The transverse-field Ising model on a 7-site fragment of the square lattice, at Γ = 0.5

With Pauli matrices on 7 sites, H = C − Γ Σ Xᵢ and C = Σ J ZᵢZⱼ over 8 bonds:
J = 2 on 2–4, 4–5, 4–7
J = 1 on 1–3, 3–6
J = −1 on 1–2, 3–4, 6–7
Bound the lowest energy E₀.

Bounds are rounded outwards (lower ones down, upper ones up), and the values g(b) are rounded down before they are summed. Errors come from the printed bounds.

C is least, −11, in 2 configurations, such as {3,4} down. So −11 − 7×0.5 = −14.5 ≤ E₀ ≤ −11. Give each site half of its bonds' energy, of size at most ½Σ|J|. Xᵢ anticommutes with that, so E₀ ≥ −3×√(0.5² + 1²) − 3×√(0.5² + 1.5²) − √(0.5² + 3.5²) ≥ −11.634.

No off-diagonal element is positive, so E₀ ≥ min Hψ/ψ over configurations, for any ψ > 0 (Barta). Take ψ = r^(C/2) with r = 0.64. If flipping site i raises C by 2bᵢ, then Hψ/ψ = Σ g(bᵢ) with g(b) = −b/2 − 0.5×0.64ᵇ, which is at least −3.522 at b = 7, −2.554 at 5, −1.632 at 3, −1.205 at 2, −0.82 at 1, −0.5 at 0, −0.282 at −1, −0.221 at −2, −0.408 at −3, −2.157 at −5, −7.869 at −7. The worst configuration at each value of C:
C | configurations | down spins of the worst | Hψ/ψ
−11 | 2 | {3,4} | g(7) + 3g(3) + 3g(2) ≥ −12.033
−7 | 6 | {1,3,4} | g(7) + g(3) + 2g(2) + 2g(1) + g(−2) ≥ −9.425
−5 | 16 | {4} | g(5) + 2g(3) + g(2) + 2g(0) + g(−3) ≥ −8.431
−3 | 14 | {1,3,4,6} | g(7) + g(2) + 2g(1) + g(−1) + 2g(−2) ≥ −7.091
−1 | 26 | {2,3,4,5} | 2g(3) + g(2) + g(0) + g(−1) + g(−2) + g(−3) ≥ −5.88
1 | 26 | {2,4} | g(3) + g(2) + g(1) + g(0) + g(−2) + 2g(−3) ≥ −5.194
3 | 14 | {3} | 2g(2) + g(1) + 2g(−1) + g(−2) + g(−7) ≥ −11.884
5 | 16 | {1,6} | g(3) + 2g(0) + g(−2) + 2g(−3) + g(−5) ≥ −5.826
7 | 6 | {1,3} | g(2) + 2g(−1) + 2g(−2) + g(−3) + g(−7) ≥ −10.488
11 | 2 | {1,3,6} | 3g(−2) + 3g(−3) + g(−7) ≥ −9.756
So Barta's bound is E₀ ≥ −12.033.

The eigenvector certifies −11.33013 ≤ E₀ ≤ −11.33012. It has mean X ≈ 0.19, and weight ≈ 0.93 on the 2 minima of C. Optimized Barta and Rayleigh bounds, with sizes counted after symmetry, and errors from that upper end relative to the 0.33012 that it gains below −11:
  log ψ ∝ C (1 parameter): −12.026 (211%) and −11.253 (23%)
  a weight per bond (5 parameters): −11.645 (95.4%) and −11.269 (19%)
  + ZᵢZⱼ at distance 2 (11 parameters): −11.361 (9.4%) and −11.311 (5.8%)
  + all ZᵢZⱼ (13 parameters): −11.347 (5.1%) and −11.315 (4.6%)
  + any function of each bᵢ (17 parameters): −11.3351 (1.5%) and −11.3262 (1.2%)
Minimizing ⟨H⟩ subject only to ⟨O†O⟩ ≥ 0 needs no enumeration. It gives −11.391 (18%; 44 moments) with O spanned by 1 and single Paulis, −11.391 (18%; 72 moments) with bond ZZ too and −11.3317 (0.48%; 286 moments) with all bond strings.

The two simple lower bounds at other fields, each retuned:
Γ | anticommutation ≥ | r | Barta ≥ | E₀ ≤
0.25 | −11.17 | 0.573 | −11.40 | −11.08
1 | −13.30 | 0.717 | −13.75 | −12.32
3 | −24.16 | 0.8575 | −24.32 | −22.52
10 | −71.09 | 0.9516 | −71.10 | −70.42